A two-dimensional donor in a disc with a magnetic field and a Neumann wall: local-energy bounds

In effective atomic units, H = ½(−i∇ + A)² − 1/r acts in the 2D continuum region r < 1.5, with ∂ψ/∂r = 0 at r = 1.5. The vector potential A_φ = 2r describes a uniform field B = 4. States go as e^(imφ). Bound E, the lowest level with m = 0, from both sides. Levels are counted within that sector.

Bounds are rounded outwards (lower ones down, upper ones up). Gaps come from the printed numbers.

Here ½(m/r + A_φ)² = 2r².

Put r = 1.5x and write the radial function as f(x). On 0 < x < 1,
  Hf = [−4x f″ − 4f′ − (12 − 81x³)f]/(18x).
The boundary condition is f′(1) = 0. If f > 0 inside, E lies between the extremes of the local energy e = Hf/f (Barta). For e to stay finite, f needs f′(0) = −3f(0) (the cusp).

For f = a₀ + a₁x + a₂x² that means 3a₀ + a₁ = 0 and a₁ + 2a₂ = 0, so f = 2 − 6x + 3x². It has a zero between 0 and 1/2, since f(1/2) = −1/4, and gives no bound.

Degree 4 allows:
  f = 27 − 81x + 99x² − 59x³ + 15x⁴,
  f′ = −81 + 198x − 177x² + 60x³,
  f″ = 198 − 354x + 180x²,
  18x·Hf = −612x + 936x² + 1935x³ − 6741x⁴ + 8019x⁵ − 4779x⁶ + 1215x⁷,
  e = (−68 + 104x + 215x² − 749x³ + 891x⁴ − 531x⁵ + 135x⁶)/(54 − 162x + 198x² − 118x³ + 30x⁴).
Expand both polynomials in x^j(1 − x)^(6 − j):
j | numerator | denominator | ratio
0 | −68 | 54 | −1.26
1 | −304 | 162 | −1.88
2 | −285 | 198 | −1.44
3 | −209 | 134 | −1.56
4 | −46 | 54 | −0.85
5 | −24 | 12 | −2.00
6 | −3 | 2 | −1.50
The denominators are positive, so f has no other zero and e is a weighted mean of the ratios. Rows 5 and 4 prove −2.00 ≤ E ≤ −0.85. Subdivision sharpens that to −1.59 ≤ E ≤ −1.25, with e least near x = 0.94.

Degree 8 does better:
  f = 53 − 159x + 209x² − 192x³ + 199x⁴ − 210x⁵ + 156x⁶ − 67x⁷ + 13x⁸,
  f′ = −159 + 418x − 576x² + 796x³ − 1050x⁴ + 936x⁵ − 469x⁶ + 104x⁷,
  f″ = 418 − 1152x + 2388x² − 4200x³ + 4680x⁴ − 2814x⁵ + 728x⁶,
  18x·Hf = −1436x + 4404x² − 6139x³ + 5733x⁴ − 3015x⁵ − 4292x⁶ + 13595x⁷ − 17166x⁸ + 12636x⁹ − 5427x¹⁰ + 1053x¹¹,
  e = (−1436 + 4404x − 6139x² + 5733x³ − 3015x⁴ − 4292x⁵ + 13595x⁶ − 17166x⁷ + 12636x⁸ − 5427x⁹ + 1053x¹⁰)/(954 − 2862x + 3762x² − 3456x³ + 3582x⁴ − 3780x⁵ + 2808x⁶ − 1206x⁷ + 234x⁸).
Expand both polynomials in x^j(1 − x)^(10 − j):
j | numerator | denominator | ratio
0 | −1436 | 954 | −1.5052
1 | −9956 | 6678 | −1.4909
2 | −31123 | 20934 | −1.4867
3 | −57155 | 38088 | −1.5006
4 | −66400 | 44658 | −1.4869
5 | −52741 | 35604 | −1.4813
6 | −28821 | 19746 | −1.4596
7 | −11519 | 7650 | −1.5058
8 | −3012 | 2052 | −1.4678
9 | −528 | 360 | −1.4667
10 | −54 | 36 | −1.5000
Rows 7 and 6, rounded outwards, prove −1.5058 ≤ E ≤ −1.4595. Subdivision sharpens that to −1.5053 ≤ E ≤ −1.4791, with e least at x = 0.

The next level in the sector is Δ ≈ 4.49 higher. Polynomials fitted to flatten e about a numerical solution's energy, checked exactly, give:
degree | lower | upper | gap/Δ | seconds
4 | −1.57 | −1.26 | 0.069 | 0.007
6 | −1.511 | −1.461 | 0.011 | 0.009
8 | −1.49303 | −1.49219 | 1.9e-4 | 0.01
10 | −1.492638 | −1.492598 | 8.9e-6 | 0.02
13 | −1.49261853 | −1.49261804 | 1.1e-7 | 0.03

At E ≈ −1.493 the eigenfunction's series begins 1 − 3x + 3.93x² − 3.55x³ + 3.58x⁴ − 3.81x⁵, and f/53 begins 1 − 3x + 3.94x² − 3.62x³ + 3.75x⁴ − 3.96x⁵. The printed f of degree 8 has ⟨r⟩ ≈ 0.4125, against 0.4121 for the eigenfunction (both uncertified). Its bounds are 0.0058 Δ apart, while its mean energy is only 8.7e-7 Δ above E (from unrounded values).

Local-energy bounds on the lowest level at five values of m:
m | lower | upper
1 | 4.0999 | 4.1000
0 | −1.4927 | −1.4926
−1 | 0.0999 | 0.1000
−2 | 0.0395 | 0.0396
−3 | 0.1970 | 0.1971
So E lies below every level of m = 1, −1, −2 and −3.